Raising a lower bound a few operators at a time: 5 electrons in 5 orbitals of NF⁺ at 1.18 Å

NF⁺, with its nuclei 1.18 Å apart along z. We keep 5 electrons in 5 localized ROHF/cc-pVDZ orbitals of the doublet, and freeze the other 10. Filled in the mean field: 1 = s(N), 2 = σ(N–F). Half filled: 3 = px(N). Empty: 4 = σ*(N–F), 5 = πy*(N–F).

Let a_p and b_p remove an up and a down electron from orbital p, and E_pq = a_p†a_q + b_p†b_q. Then H = Σ h_pq E_pq + ½ Σ (pq|rs) (E_pq E_rs − δ_qr E_ps) is defined by these rounded integrals, with h_pq = h_qp and (pq|rs) = (qp|rs) = (rs|pq). Any others are set to zero. That can drop small repulsion integrals, apart from their mean field, which we add to h. With that and the rounding, this H is only a model of the active space. Energies are in millihartree.
h11 = −3704, h22 = −4510, h33 = −3426, h44 = −3001, h55 = −3368, h12 = −255, h14 = −79, h24 = −214
(11|11) = 787, (11|22) = 504, (11|33) = 685, (11|44) = 580, (11|55) = 657, (22|22) = 1011, (22|33) = 607, (22|44) = 827, (22|55) = 608, (33|33) = 727, (33|44) = 633, (33|55) = 635, (44|44) = 768, (44|55) = 625, (55|55) = 678
(12|12) = 15, (13|13) = 122, (14|14) = 62, (15|15) = 115, (23|23) = 22, (24|24) = 213, (25|25) = 21, (34|34) = 40, (35|35) = 32, (45|45) = 39
(11|12) = −10, (11|14) = −69, (11|24) = 127, (22|12) = 16, (22|14) = 92, (22|24) = −104, (33|12) = 18, (33|14) = 9, (33|24) = 98, (44|12) = 9, (44|14) = 47, (44|24) = −25, (55|12) = 15, (55|14) = 11, (55|24) = 74
(12|14) = 22, (12|24) = 28, (13|23) = 24, (13|34) = 31, (14|24) = −23, (15|25) = 20, (15|45) = 29, (23|34) = 22, (25|45) = 16

E₀ is the lowest energy of this finite-basis H for N↑ = 3 up and N↓ = 2 down electrons. Write u_p = a_p†a_p and d_p = b_p†b_p for the occupations. ⟨H⟩ is linear in the moments, the expectation values of normal-ordered products, which make up the reduced density matrices (RDMs). As H is real, we can take the state to be real, so that a product and its adjoint have the same moment. Minimizing ⟨H⟩ over all values of the moments that meet a chosen set of necessary conditions is a semidefinite program, and gives a lower bound (the variational 2-RDM method, or bootstrap).

The N-representability conditions that we impose are:
- Sum rules: ⟨(N↑ − 3)X⟩ = ⟨(N↓ − 2)X⟩ = 0, where X is 1, a_p†a_q or b_p†b_q.
- Box bounds: a product of occupations has a moment between 0 and 1, and any other moment is within ±0.5.
- ⟨A†A⟩ ≥ 0 for each single operator A that is a product of one or two creators or annihilators.
- The square O†O has ⟨O†O⟩ ≥ 0 for every real combination O of the operators in a chosen basis, so that their moment matrix ⟨A†B⟩ is positive semidefinite. It has a block for each way of changing N↑ and N↓: a†a (with b†b and 1), a†b, b†a, aa, ba, bb, a†a†, a†b†, b†b†, a, b, a† and b†. Complete blocks give the P (pair), Q (hole pair) and G (particle–hole) conditions.

This H is small enough to diagonalize, so we do that first. To make a trial state, we take the main kets of the exact lowest state, and optimize and round their amplitudes. This trial state, which we don't normalize, gives an upper bound. In its kets, pq creates the singlet pair a_p†b_q† + a_q†b_p†, pp creates a_p†b_p†, and a lone p creates a_p†.
ψ = 100|11 22 3⟩ − 12|22 55 3⟩ − 7|11 44 3⟩ − 3|22 44 3⟩ − 2|12 44 3⟩ − 2|13 22 4⟩ − |11 23 4⟩ − |11 55 3⟩ + |44 55 3⟩
Its energy is U ≈ −13663.204, and its correlation energy, counted from its first ket, is 33. The orbitals hold 1.97, 1.99, 1.00, 0.01 and 0.03 electrons. By the gap we mean U minus the lower bound, and by a gain or loss a rise or fall of the lower bound. We also solve with complete blocks beforehand, and use that bound and E₀ to judge our progress and decide when to stop.

We start with the operators that act only within orbitals {1, 5}, {2, 4} or {3}:
Complete blocks: a, b, a†, b†
Block a†a: 1, u1, a1†a5, u2, a2†a4, u3, a4†a2, u4, a5†a1, u5, d1, b1†b5, d2, b2†b4, d3, b4†b2, d4, b5†b1, d5
Block a†b: a1†b1, a1†b5, a2†b2, a2†b4, a3†b3, a4†b2, a4†b4, a5†b1, a5†b5
Block b†a: b1†a1, b1†a5, b2†a2, b2†a4, b3†a3, b4†a2, b4†a4, b5†a1, b5†a5
Block aa: a5a1, a4a2
Block ba: b1a1, b5a1, b2a2, b4a2, b3a3, b2a4, b4a4, b1a5, b5a5
Block bb: b5b1, b4b2
Block a†a†: a1†a5†, a2†a4†
Block a†b†: a1†b1†, a1†b5†, a2†b2†, a2†b4†, a3†b3†, a4†b2†, a4†b4†, a5†b1†, a5†b5†
Block b†b†: b1†b5†, b2†b4†
The bound is then −15044.

At each step we look for single operators or small groups that would rule out the current minimizer, and shortlist them, mainly by cheap estimates that use ψ. We try each candidate by solving again, and keep the one that raises the bound most per operator. Those that we show or work through are picked afterwards: the winner, and a sample that favours large gains and violations. Choices are made before rounding, and ties or very near ties are broken arbitrarily. Gains, losses and computed bounds follow from the rounded gaps, so a very small gain or loss shows as zero. Moments, matrix entries, weights and other diagnostics are each rounded from unrounded values, so they can disagree in the last digits, or show as zero when small. Numbers are computed in floating point unless they are called proved. Proved bounds are rounded outwards, and the windows between them come from the printed numbers, as do percentages. By the minimizer we mean the optimal moments, taken near their analytic centre if they aren't unique.

In tables, O combines the new operators, and perhaps some already in the basis, so that its square has a negative average at the minimizer.

Steps 1 to 15, showing only what we keep:
step | gap | add | O | ⟨O†O⟩ | in ψ | gain
1 | 1381 | a1†a4 | a1†a4 − 0.7 d3 + 0.7 d4 | −1.4 | 0.01 | 384
2 | 997 | b1†b4 | b1†b4 + 0.7 u4 − 0.7 d3 | −1.4 | <0.01 | 375
3 | 622 | b2†b1 | b2†b1 + 0.7 a2†a4 − 0.7 d3 | −1.4 | 0.01 | 97
4 | 525 | a2†a1 | a2†a1 + 0.7 b2†b4 + 0.7 d3 | −1.4 | 0.01 | 96
5 | 429 | a1†b4† | a1†b4† + a3†b3† | −1.0 | 0.01 | 61
6 | 368 | a1†b4 | a1†b4 − a5†b5 | −1.0 | <0.01 | 61
7 | 307 | b1a4 | b3a3 + b1a4 | −1.0 | 0.01 | 60
8 | 247.4 | b1†a4 | b1†a4 − 0.9 b5†a5 | −0.84 | 0.002 | 56.1
9 | 191.3 | a2†b1 | a2†b1 − a5†b5 | −1.0 | <0.01 | 44.5
10 | 146.8 | a2†b1† | a2†b1† + a3†b3† | −0.94 | <0.001 | 45.4
11 | 101.4 | a1†b2† | a1†b2† + a3†b3† | −1.0 | <0.01 | 44.3
12 | 57.1 | a1†b2 | a1†b2 − a5†b5 | −1.0 | 0.02 | 44.2
13 | 12.94 | a4†b1 | a3†b3 + 0.8 a1†b4 − 0.1 a4†b1 | −0.015 | 0.0032 | 2.70
14 | 10.24 | b4a1 | b4a1 + b5a5 | −0.17 | 0.019 | 2.09
15 | 8.15 | a4†b1† | a2†b2† + 0.7 a4†b1† | −0.013 | 0.012 | 1.74

The dual solution is a certificate: it writes ⟨H⟩ as the bound plus nonnegative terms, such as weighted squares. A term's slack is its value in ψ, so the slacks add up to the gap and show where the bound, or ψ, falls short. In a tight certificate, an operator's square can therefore have a large weight only if the operator nearly annihilates ψ. A certificate's split into squares isn't unique, so squares that we quote in different places can come from different splits. If a square averages to −v at the minimizer, forcing it up to zero should raise the bound by about kv²/2, where k is its stiffness. A new operator often gains more than that, since it allows other squares too. One extra solve gives the stiffness of every square: 1/k = gᵀ(∇²Φ)⁻¹g, where g is the gradient of that average with respect to the independent moments, and Φ = −μ Σ log det is the interior-point solver's barrier, summed over the blocks and scalar inequalities, at the central path's point with μ = gap/200.

Step 16. The gap is 6.41. We try 29 candidates, and show 7.
Slack in each block or other part of the certificate, leaving out any that rounds to zero: single operators 0.2, a†a 2.4, a†b 0.8, b†a 0.8, ba 1.2, a†b† 1.0.
Terms with most slack, taking at most one from each block: the square of a2†a4 + 0.97 b2†b4 − 0.48 u2 + 0.7 + … with weight 259 has 1.3; the square of b2†a4 + 0.98 b1†a4 + 0.19 b2†a2 − 0.14 b4†a4 + … with weight 201 has 0.8; the square of b4a4 + 0.15 b5a5 + 0.14 b3a3 + 0.11 b4a1 + … with weight 449 has 0.6.
The off-diagonal moments that lower the minimizer's energy most, relative to ψ, are ⟨a2†b2†b4a4⟩ = −0.081 (−0.070 in ψ; coefficient 426 in ⟨H⟩, counting every term with this moment), ⟨u2b1†b4⟩ = −0.016 (−0.001 in ψ; coefficient 184 in ⟨H⟩), ⟨a3†b1†b3a4⟩ = −0.06 (−0.02 in ψ; coefficient 62 in ⟨H⟩) and ⟨d2b1†b4⟩ = −0.017 (0.000 in ψ; coefficient 128 in ⟨H⟩).
add | lowest eigenvector of the enlarged matrix | eigenvalue −v | eigenvector's square in ψ | k | kv²/2 | gain
a1†a2 | 0.5 b2†b1 − 0.4 u2 + 0.4 u3 − 0.3 a1†a2 + … | −0.00093 | 0.0025 | 18000 | 0.01 | 0.11
a4†a1 | 0.8 b2†b4 − 0.4 b1†b4 + 0.2 d1 − 0.05 a4†a1 + … | −0.0020 | 0.00075 | 37000 | 0.07 | 0.55
a4†a5, b2†b5 | 0.8 b1†b5 + 0.4 b2†b5 + 0.3 a1†a5 + 0.1 a4†a5 + … | −0.0022 | 0.00045 | 9300 | 0.02 | 0.05
b4†b1 | 0.7 a1†a4 − 0.5 a2†a4 − 0.3 d1 + 0.05 b4†b1 + … | −0.0024 | 0.0012 | 16000 | 0.05 | 0.65
b4†a1 | 0.7 b1†a4 − 0.6 b2†a4 + 0.3 b1†a1 − 0.06 b4†a1 + … | −0.0028 | 0.0014 | 19000 | 0.07 | 0.31
b2a1 | 0.9 b4a4 − 0.3 b5a5 − 0.2 b1a4 − 0.04 b2a1 + … | −0.0014 | 0.00088 | 130000 | 0.13 | 0.55
a2†a5† | 0.8 a2†a5† + 0.6 a1†a5† | −0.0036 | 0.0021 | 1100 | 0.01 | 0.02
We keep b4†b1, which moves an electron from s(N) to σ*(N–F).

Step 17. The gap is 5.76. We try 28 candidates, and show 6.
The minimizer has ⟨a3†b1†b3a4⟩ = −0.065 (−0.02 in ψ; coefficient 62 in ⟨H⟩), ⟨u3d1⟩ = 0.94, ⟨u3d2⟩ = 0.96, ⟨u4d3⟩ = 0.0014, ⟨u3b1†b2⟩ = 0.00 and ⟨a3†b2†b3a4⟩ = −0.02. For O = b3a4 + 0.07 b1a3 + 0.02 b2a3,
⟨O†O⟩ = ⟨u4d3⟩ + 0.0049⟨u3d1⟩ + 0.0004⟨u3d2⟩ + 0.14⟨a3†b1†b3a4⟩ + 0.04⟨a3†b2†b3a4⟩ + 0.0028⟨u3b1†b2⟩ = 0.0014 + 0.0046 + 0.0004 − 0.0091 − 0.0008 + 0.0000 = −0.0035, against 0.0026 in ψ.
Adding b1a3, b2a3 and b3a4 would give the enlarged matrix the lowest eigenvalue −0.0036, whose eigenvector's square has stiffness 16000, which suggests a gain of 0.10. They gain 0.03, though none of them helps alone. The new minimizer satisfies this square mainly by moving ⟨u4d3⟩ from 0.0014 to 0.0049.
Other candidates:
add | eigenvector | −v | in ψ | k | kv²/2 | gain
a4†a1 | 0.8 b2†b4 − 0.4 b1†b4 + 0.2 d1 − 0.05 a4†a1 + … | −0.0016 | 0.00075 | 47000 | 0.06 | 0.47
a4†a5 | 0.9 b1†b5 + 0.2 a1†a5 + 0.2 a4†a5 + 0.1 a5†a1 + … | −0.0019 | 0.00061 | 13000 | 0.02 | 0.04
a4†b5, a5†b4 | 0.9 a5†b4 + 0.4 a4†b5 − 0.2 a1†b5 + 0.04 a5†b1 | −0.0029 | 0.0045 | 12000 | 0.05 | 0.02
b2a1 | 0.9 b4a4 − 0.3 b3a3 − 0.2 b1a4 − 0.03 b2a1 + … | −0.0011 | 0.00078 | 170000 | 0.10 | 0.44
b1a2 | 0.7 b4a4 + 0.4 b3a3 + 0.3 b1a4 − 0.018 b1a2 + … | −0.00030 | 0.0010 | 730000 | 0.03 | 0.07
We keep a4†a1, which moves an electron from s(N) to σ*(N–F).

Step 18. The gap is 5.29. We try 30 candidates, and show 7.
The minimizer has ⟨a2†b2†b4a4⟩ = −0.0806 (−0.070 in ψ; coefficient 426 in ⟨H⟩), ⟨a1†b1†b4a4⟩ = −0.0393 (−0.029 in ψ; coefficient 124 in ⟨H⟩), ⟨u1d1⟩ = 0.98, ⟨u1d2⟩ = 0.98, ⟨u2d2⟩ = 0.991, ⟨u4d4⟩ = 0.00815, ⟨u1b1†b2⟩ = 0.00, ⟨d2a1†a2⟩ = 0.00, ⟨a1†b1†b2a2⟩ = 0.005 and ⟨a1†b2†b4a4⟩ = 0.0221. For O = b4a4 + 0.08 b2a2 + 0.04 b1a1 − 0.02 b2a1,
⟨O†O⟩ = ⟨u4d4⟩ + 0.0064⟨u2d2⟩ + 0.0016⟨u1d1⟩ + 0.0004⟨u1d2⟩ + 0.16⟨a2†b2†b4a4⟩ + 0.08⟨a1†b1†b4a4⟩ − 0.04⟨a1†b2†b4a4⟩ + 0.0064⟨a1†b1†b2a2⟩ − 0.0032⟨d2a1†a2⟩ − 0.0016⟨u1b1†b2⟩ = 0.01645 (diagonal) − 0.01689 (cross terms) = −0.00044, against 0.00062 in ψ.
Adding b2a1 would give eigenvalue −0.00062 and stiffness 190000, so we expect 0.04. It gains 0.23.
Other candidates:
add | eigenvector | −v | in ψ | k | kv²/2 | gain
a4†a5 | b1†b5 + 0.2 a4†a5 + 0.1 a1†a5 + 0.1 a5†a1 + … | −0.0015 | 0.00056 | 14000 | 0.02 | 0.02
b1†b2 | 0.6 a2†a1 − 0.3 d4 − 0.3 b1†b2 − 0.3 u2 + … | −0.0010 | 0.0019 | 110000 | 0.06 | 0.25
a4†b5, a5†b4 | 0.9 a5†b4 − 0.4 a1†b5 + 0.3 a4†b5 + 0.06 a5†b1 | −0.0030 | 0.0042 | 11000 | 0.05 | 0.05
a5†b4 | 0.7 a5†b4 − 0.7 a1†b5 + 0.1 a5†b1 | −0.0017 | 0.0035 | 13000 | 0.02 | 0.04
b4b1 | 0.9 b4b2 − 0.4 b4b1 | −0.00023 | 0.00046 | 300000 | 0.01 | 0.02
a5†b2† | 0.8 a5†b2† − 0.5 a5†b1† + 0.4 a1†b5† | −0.0017 | 0.0053 | 1600 | <0.01 | 0.01
We keep b1†b2, which moves an electron from σ(N–F) to s(N). Since b1†b2 puts an electron into the nearly full s(N), it nearly annihilates ψ, and its square averages to only 0.016 there.

Step 19. The gap is 5.04. We try 24 candidates, and show 8.
The minimizer has ⟨a3†b1†b3a4⟩ = −0.065 (−0.02 in ψ; coefficient 62 in ⟨H⟩), ⟨d3a1†a4⟩ = −0.0034 (0.0000 in ψ; coefficient 18 in ⟨H⟩), ⟨u1d3⟩ = 0.004, ⟨u3d1⟩ = 0.95, ⟨u4d3⟩ = 0.0014 and ⟨a1†b3†b1a3⟩ = 0.000. For O = b3a4 + 0.4 b3a1 + 0.1 b1a3,
⟨O†O⟩ = ⟨u4d3⟩ + 0.16⟨u1d3⟩ + 0.01⟨u3d1⟩ + 0.8⟨d3a1†a4⟩ + 0.2⟨a3†b1†b3a4⟩ + 0.08⟨a1†b3†b1a3⟩ = 0.0014 + 0.0006 + 0.0095 − 0.0027 − 0.0130 + 0.0000 = −0.0042, against 0.0065 in ψ.
Adding b3a1, b1a3 and b3a4 would give eigenvalue −0.0044 and stiffness 6400, so we expect 0.06. They gain 0.04, though none of them helps alone.
Other candidates:
add | eigenvector | −v | in ψ | k | kv²/2 | gain
a1†a2 | 0.5 b2†b1 − 0.4 u2 − 0.3 u4 − 0.3 a1†a2 + … | −0.0010 | 0.0019 | 33000 | 0.02 | 0.25
a5†a4 | 0.8 b1†b5 + 0.6 a5†a4 + 0.3 a1†a5 + 0.1 a5†a1 + … | −0.00040 | 0.0024 | 20000 | <0.01 | 0.00
a5†b4 | 0.7 a1†b5 − 0.7 a5†b4 − 0.1 a5†b1 | −0.0015 | 0.0032 | 14000 | 0.02 | 0.04
b4†a1 | 0.8 b1†a4 − 0.4 b2†a4 + 0.3 b1†a1 − 0.04 b4†a1 + … | −0.0015 | 0.0013 | 27000 | 0.03 | 0.12
b2a1 | 0.9 b4a4 − 0.3 b1a4 + 0.2 b2a4 − 0.021 b2a1 + … | −0.00043 | 0.00069 | 610000 | 0.06 | 0.15
b5a2 | b5a1 − 0.2 b5a2 + … | −0.00058 | 0.00076 | 13000 | <0.01 | 0.01
a1†a4† | a2†a4† + 0.2 a1†a4† | −0.00044 | 0.00054 | 320000 | 0.03 | 0.07
We keep a1†a2, which moves an electron from σ(N–F) to s(N). Since a1†a2 puts an electron into the nearly full s(N), it nearly annihilates ψ, and its square averages to only 0.016 there.

Step 20. The gap is 4.79. We try 34 candidates, and show 10.
Slack by part: single operators 0.23, a†a 1.93, a†b 0.57, b†a 0.85, ba 0.68, a†a† 0.01, a†b† 0.52.
Terms with most slack: the square of b2†a4 + 0.95 b1†a4 − 0.14 b5†a5 − 0.09 b3†a3 + … with weight 200 has 0.8; the square of d4 + 0.92 u2 + 0.65 d2 − 1.51 + … with weight 297 has 0.8.
Off the diagonal, the energy is lowered most by ⟨a2†b2†b4a4⟩ = −0.080 (−0.070 in ψ; coefficient 426 in ⟨H⟩), ⟨a3†b1†b3a4⟩ = −0.07 (−0.02 in ψ; coefficient 62 in ⟨H⟩) and ⟨d2a1†a4⟩ = 0.007 (0.020 in ψ; coefficient 184 in ⟨H⟩).
The minimizer has ⟨a3†b1†b3a4⟩ = −0.07 (−0.02 in ψ; coefficient 62 in ⟨H⟩) and ⟨d2d3⟩ = 0.005 (0.000 in ψ). For A = b2†b3, B = b1†b3 and C = a4†a3,
⟨A†A⟩ = ⟨d3⟩ − ⟨d2d3⟩ = 0.0008
⟨A†B⟩ = −⟨d3b1†b2⟩ = −0.0016, ⟨B†B⟩ = ⟨d3⟩ − ⟨d1d3⟩ = 0.0053
⟨A†C⟩ = ⟨a3†b2†b3a4⟩ = −0.024, ⟨B†C⟩ = ⟨a3†b1†b3a4⟩ = −0.065, ⟨C†C⟩ = ⟨u3⟩ − ⟨u3u4⟩ = 0.96
So O = A + 0.9B + 0.1C has ⟨O†O⟩ = −0.0047, against 0.0052 in ψ.
Adding a4†a3, b1†b3 and b2†b3 would give eigenvalue −0.0027 and stiffness 9400, so we expect 0.03. They gain 0.04, though none of them helps alone.
Other candidates:
add | eigenvector | −v | in ψ | k | kv²/2 | gain
a5†a4, b4†b5 | 0.8 a5†a4 + 0.5 b1†b5 − 0.3 b4†b5 + 0.2 a1†a5 + … | −0.0014 | 0.0039 | 12000 | 0.01 | 0.01
a5†b4 | 0.8 a1†b5 − 0.6 a5†b4 − 0.1 a5†b1 | −0.0014 | 0.0027 | 15000 | 0.01 | 0.03
b4†a1 | 0.9 b1†a4 − 0.3 b2†a4 + 0.3 b1†a1 − 0.04 b4†a1 + … | −0.0014 | 0.0015 | 41000 | 0.04 | 0.12
b1a2 | 0.8 b4a4 + 0.5 b5a5 + 0.2 b1a4 − 0.018 b1a2 + … | −0.00030 | 0.00055 | 240000 | 0.01 | 0.10
b5a2 | b5a1 − 0.2 b5a2 + … | −0.00025 | 0.00042 | 15000 | <0.01 | 0.00
b1a3, b3a4 | b3a4 + 0.07 b1a3 | −0.0031 | 0.0024 | 15000 | 0.07 | 0.03
b5b4 | b5b1 + 0.3 b5b4 | −0.00021 | 0.00010 | 23000 | <0.01 | 0.00
a2†a5† | 0.8 a2†a5† + 0.6 a1†a5† | −0.0022 | 0.0022 | 1200 | <0.01 | 0.01
a3†b1†, a3†b4†, a4†b3† | a3†b1† + 0.3 a3†b4† + 0.06 a4†b3† | −0.0023 | 0.0020 | 2600 | 0.01 | 0.01
We keep b4†a1, which moves an electron from s(N) to σ*(N–F) and flips its spin. To see why b1†a4 and b4†a1 go together, note that b1†a4|22 44 3⟩ = −b4†a1|11 22 3⟩. These kets have amplitudes −3 and 100 in ψ, so they cancel in b1†a4 − 0.03 b4†a1. Its square averages to 0.00088 in ψ, against 0.0018 for b1†a4 alone. The new certificate has b4†a1 in the square of b1†a4 + 0.27 b1†a1 − 0.17 b5†a5 − 0.03 b4†a1 + …, with weight 130.

Step 21. The gap is 4.67. We try 33 candidates, and show 7.
The minimizer has ⟨u5⟩ = 0.041 (0.014 in ψ). For A = a2†a5† and B = a1†a5†,
⟨A†A⟩ = 1 − ⟨u2⟩ − ⟨u5⟩ + ⟨u2u5⟩ = 0
⟨A†B⟩ = −⟨a1†a2⟩ + ⟨u5a1†a2⟩ = −0.0024, ⟨B†B⟩ = 1 − ⟨u1⟩ − ⟨u5⟩ + ⟨u1u5⟩ = 0.0012
So O = A + 0.8B has ⟨O†O⟩ = −0.0031, against 0.0035 in ψ.
Adding a2†a5† would give eigenvalue −0.0018 and stiffness 1100, so we expect less than 0.01. It gains 0.01.
Other candidates:
add | eigenvector | −v | in ψ | k | kv²/2 | gain
a4†a3, b1†b3, b2†b3 | 0.7 b2†b3 + 0.7 b1†b3 + 0.06 a4†a3 | −0.0028 | 0.0018 | 9700 | 0.04 | 0.05
a4†a5, a5†a4, b4†b5 | 0.7 a5†a4 + 0.6 b1†b5 − 0.3 b4†b5 + 0.07 a4†a5 + … | −0.0014 | 0.0036 | 10000 | 0.01 | 0.02
b1†b3, b2†b3, b4†b3 | 0.9 b2†b3 + 0.4 b1†b3 + 0.3 b4†b3 | −0.00012 | 0.00030 | 14000 | <0.01 | 0.00
b2†a1 | 0.5 b1†a4 + 0.5 b1†a1 + 0.5 b2†a1 − 0.4 b2†a4 + … | −0.00094 | 0.0010 | 92000 | 0.04 | 0.13
b1a3, b3a4 | b3a4 + 0.07 b1a3 | −0.0029 | 0.0022 | 15000 | 0.06 | 0.03
b5b4 | b5b1 + 0.2 b5b4 | −0.00018 | 0.00010 | 28000 | <0.01 | 0.00
We keep b2†a1, which moves an electron from s(N) to σ(N–F) and flips its spin. The new certificate has b2†a1 in the square of b1†a4 + 0.75 b1†a1 + 0.73 b2†a1 − 0.55 b2†a4 + …, with weight 73, and its cross terms with b2†a1 supply −59 of the coefficient −158 of ⟨a1†a4⟩ in ⟨H⟩.

Step 22. The gap is 4.54. We try 31 candidates, and show 11.
(a) The minimizer has ⟨a2†b2†b4a4⟩ = −0.07990 (−0.070 in ψ; coefficient 426 in ⟨H⟩), ⟨a1†b1†b4a4⟩ = −0.0359 (−0.029 in ψ; coefficient 124 in ⟨H⟩), ⟨u1d1⟩ = 0.979, ⟨u2d1⟩ = 0.98, ⟨u2d2⟩ = 0.992, ⟨u4d4⟩ = 0.007816, ⟨d1a1†a2⟩ = 0.000, ⟨u2b1†b2⟩ = 0.002, ⟨a1†b1†b2a2⟩ = 0.004 and ⟨a2†b1†b4a4⟩ = 0.0152. For O = b4a4 + 0.08 b2a2 + 0.04 b1a1 − 0.02 b1a2,
⟨O†O⟩ = ⟨u4d4⟩ + 0.0064⟨u2d2⟩ + 0.0016⟨u1d1⟩ + 0.0004⟨u2d1⟩ + 0.16⟨a2†b2†b4a4⟩ + 0.08⟨a1†b1†b4a4⟩ − 0.04⟨a2†b1†b4a4⟩ + 0.0064⟨a1†b1†b2a2⟩ − 0.0032⟨u2b1†b2⟩ − 0.0016⟨d1a1†a2⟩ = 0.016123 (diagonal) − 0.016245 (cross terms) = −0.000122, against 0.00062 in ψ.
Adding b1a2 would give eigenvalue −0.00027 and stiffness 1800000, so we expect 0.07. It gains 0.11.
(b) The minimizer has ⟨u5d4⟩ = 0.007 (0.000 in ψ) and ⟨u5b1†b4⟩ = 0.008 (0.000 in ψ; coefficient 22 in ⟨H⟩). For A = a1†b5, B = a5†b4 and C = a5†b1,
⟨A†A⟩ = ⟨d5⟩ − ⟨u1d5⟩ = 0.0150
⟨A†B⟩ = −⟨a1†b4†b5a5⟩ = 0.0003, ⟨B†B⟩ = ⟨d4⟩ − ⟨u5d4⟩ = 0.0010
⟨A†C⟩ = −⟨a1†b1†b5a5⟩ = 0.119, ⟨B†C⟩ = ⟨b1†b4⟩ − ⟨u5b1†b4⟩ = −0.013, ⟨C†C⟩ = ⟨d1⟩ − ⟨u5d1⟩ = 0.95
So O = A − 0.8B − 0.14C has ⟨O†O⟩ = −0.0025, against 0.0045 in ψ.
Adding a5†b4 would give eigenvalue −0.0016 and stiffness 14000, so we expect 0.02. It gains 0.04.
Gains from other candidates: a4†a3, b1†b3 and b2†b3 → 0.04; a4†a5 → 0.01; b2†b5 → 0.00; b4†b5 → 0.00; b1a3 and b3a4 → 0.02; b5a4 → 0.00; b5b4 → 0.00; a1†a4† → 0.03; a2†a5† → 0.00.
We keep b1a2, which takes a pair from s(N) and σ(N–F).

Step 23. The gap is 4.43. We try 39 candidates, and show 8.
(a) The minimizer has ⟨a2†b2†b4a4⟩ = −0.07963 (−0.070 in ψ; coefficient 426 in ⟨H⟩), ⟨u1d2⟩ = 0.98, ⟨u2d2⟩ = 0.991, ⟨u4d4⟩ = 0.00782, ⟨u5d5⟩ = 0.0148, ⟨d2a1†a2⟩ = 0.001, ⟨a1†b2†b4a4⟩ = 0.0184, ⟨a1†b2†b5a5⟩ = −0.008, ⟨a2†b2†b5a5⟩ = −0.0084 and ⟨a4†b4†b5a5⟩ = 0.00482. For O = b4a4 − 0.3 b5a5 + 0.08 b2a2 − 0.02 b2a1,
⟨O†O⟩ = ⟨u4d4⟩ + 0.09⟨u5d5⟩ + 0.0064⟨u2d2⟩ + 0.0004⟨u1d2⟩ − 0.6⟨a4†b4†b5a5⟩ + 0.16⟨a2†b2†b4a4⟩ − 0.04⟨a1†b2†b4a4⟩ − 0.048⟨a2†b2†b5a5⟩ + 0.012⟨a1†b2†b5a5⟩ − 0.0032⟨d2a1†a2⟩ = 0.015886 (diagonal) − 0.016065 (cross terms) = −0.000179, against 0.00062 in ψ.
Adding b2a1 would give eigenvalue −0.00035 and stiffness 230000, so we expect 0.01. It gains 0.13.
(b) The minimizer has ⟨a3†b1†b3a4⟩ = −0.06 (−0.02 in ψ; coefficient 62 in ⟨H⟩) and ⟨d3b1†b2⟩ = 0.0017 (−0.0002 in ψ; coefficient −12 in ⟨H⟩). For A = b1†b3, B = b2†b3 and C = a4†a3,
⟨A†A⟩ = ⟨d3⟩ − ⟨d1d3⟩ = 0.0051
⟨A†B⟩ = −⟨d3b1†b2⟩ = −0.0017, ⟨B†B⟩ = ⟨d3⟩ − ⟨d2d3⟩ = 0.0017
⟨A†C⟩ = ⟨a3†b1†b3a4⟩ = −0.065, ⟨B†C⟩ = ⟨a3†b2†b3a4⟩ = −0.027, ⟨C†C⟩ = ⟨u3⟩ − ⟨u3u4⟩ = 0.96
So O = A + B + 0.1C has ⟨O†O⟩ = −0.0054, against 0.0049 in ψ.
Adding a4†a3, b1†b3 and b2†b3 would give eigenvalue −0.0026 and stiffness 9500, so we expect 0.03. They gain 0.04, though none of them helps alone.
Gains from other candidates: a5†b4 → 0.05; b1a3, b2a3 and b3a4 → 0.03; b5b4 → 0.00; a1†a4† → 0.03; a2†a5† → 0.00; a3†b1†, a3†b2† and a4†b3† → 0.05.
We keep b2a1, which takes a pair from s(N) and σ(N–F).

Step 24. The gap is 4.30. We try 34 candidates, and show 4.
Gains from some candidates: a4†a3, b1†b3 and b2†b3 → 0.04; b1a3, b2a3 and b3a4 → 0.03; b1a3 and b3a4 → 0.02; a1†a4† → 0.05.
A larger group can help where its members can't. So when progress is slow, we may also add many of a block's operators at once, and repeatedly drop those that the certificate needs least. Of the groups along the way that are small enough for one step (never over 14) and keep over 15% of the gain that the pruning starts with, we take the one that gains most per operator. Blocks that are hardly violated or lack fewer than four operators are left out. A dash means that the operators added gain too little to be worth pruning, or that pruning left no such group.
block | lowest eigenvalue if complete | missing operators | gain from all | group left by pruning | its gain | per operator
a†a | −0.0040 | 24 | 0.61 | a3†a1, a4†a3, b1†b3, b2†b3, b2†b5 | 0.38 | 0.076
a†b | −0.0020 | 12 | 0.12 | a3†b5, a5†b3 | 0.09 | 0.045
b†a | −0.00052 | 13 | 0.01 | – | – | –
ba | −0.0042 | 12 | 0.05 | – | – | –
bb | −0.0010 | 8 | 0.01 | – | – | –
a†a† | −0.0014 | 8 | 0.05 | – | – | –
a†b† | −0.0059 | 12 | 0.29 | a3†b1†, a3†b2†, a4†b3†, a5†b2† | 0.17 | 0.043
We keep a3†a1, a4†a3, b1†b3, b2†b3 and b2†b5.

With 28 operators added, the bound is −13667.12 and the gap is 3.92. We stop here, because little is left to gain in this way.

To judge what completing one block would gain, we can add up kv²/2 over the negative eigenvectors that it would have at the last minimizer:
block | lowest eigenvalue | Σ kv²/2 | gain
a†a | −0.0014 | 0.02 | 0.23
a†b | −0.0025 | 0.06 | 0.10
b†a | −0.000079 | <0.01 | 0.01
aa | 0.0008 | 0 | 0.00
ba | −0.0021 | 0.02 | 0.04
bb | −0.00016 | <0.01 | 0.01
a†a† | −0.0041 | 0.03 | 0.08
a†b† | −0.0029 | 0.01 | 0.05
b†b† | 0.0003 | 0 | 0.00
Completing every block, which gives all of P, Q and G, would leave a gap of 3.39. Adding the T1 and T2 conditions as well, ⟨O†O + OO†⟩ ≥ 0 for every cubic O, would leave 0.444.

To see which of the first 18 choices still matter, we take each out of the final basis in turn:
operators | gain when added | loss if removed now
a1†a4 | 384 | 1.84
b1†b4 | 375 | 0.68
b2†b1 | 97 | 0.84
a2†a1 | 96 | 0.49
a1†b4† | 61 | 0.03
a1†b4 | 61 | 54.3
b1a4 | 60 | 2.03
b1†a4 | 56.1 | 4.33
a2†b1 | 44.5 | 45.1
a2†b1† | 45.4 | 5.33
a1†b2† | 44.3 | 0.21
a1†b2 | 44.2 | 1.67
a4†b1 | 2.70 | 0.85
b4a1 | 2.09 | 2.09
a4†b1† | 1.74 | 0.11
b4†b1 | 0.65 | 0.28
a4†a1 | 0.47 | 0.22
b1†b2 | 0.25 | 0.20

The sum-of-squares certificate for the conditions that we chose, rounded to rational numbers and verified in exact arithmetic, proves E₀ ≥ −13667.13. These are some of its main squares:
weight | operator | slack
807 | b4a4 − 0.12 b2a4 + 0.08 b2a2 + 0.05 b1a4 + … | 0.17
649 | a1†b1† + 0.26 a2†b1† + 0.15 a2†b2† + 0.15 a3†b3† + … | 0.10
617 | a2†a4 + 0.57 b2†b4 + 0.23 u4 − 0.14 a2†a1 + … | 0.47
473 | a2†b2† − 0.23 a4†b2† − 0.19 a2†b4† − 0.09 a2†b1† + … | 0.05
331 | d4 + 0.59 d2 − 0.51 b2†b1 − 0.9 + … | 0.51
177 | b1†b5 + 0.54 b2†b5 + 0.16 a1†a5 + 0.13 a5†a1 + … | 0.01
Note that b4a4|11 44 3⟩ = b2a2|11 22 3⟩. These kets have amplitudes −7 and 100 in ψ, so they cancel in b4a4 + 0.07 b2a2. Its square averages to 0.0017 in ψ, against 0.0066 for b4a4 alone.

With the trial state, we have proved −13667.13 ≤ E₀ ≤ −13663.20, a window of 3.93, or 12% of ψ's correlation energy. Our earlier diagonalization gave E₀ ≈ −13663.65, so the lower bound is off by 3.48 and the upper by 0.45.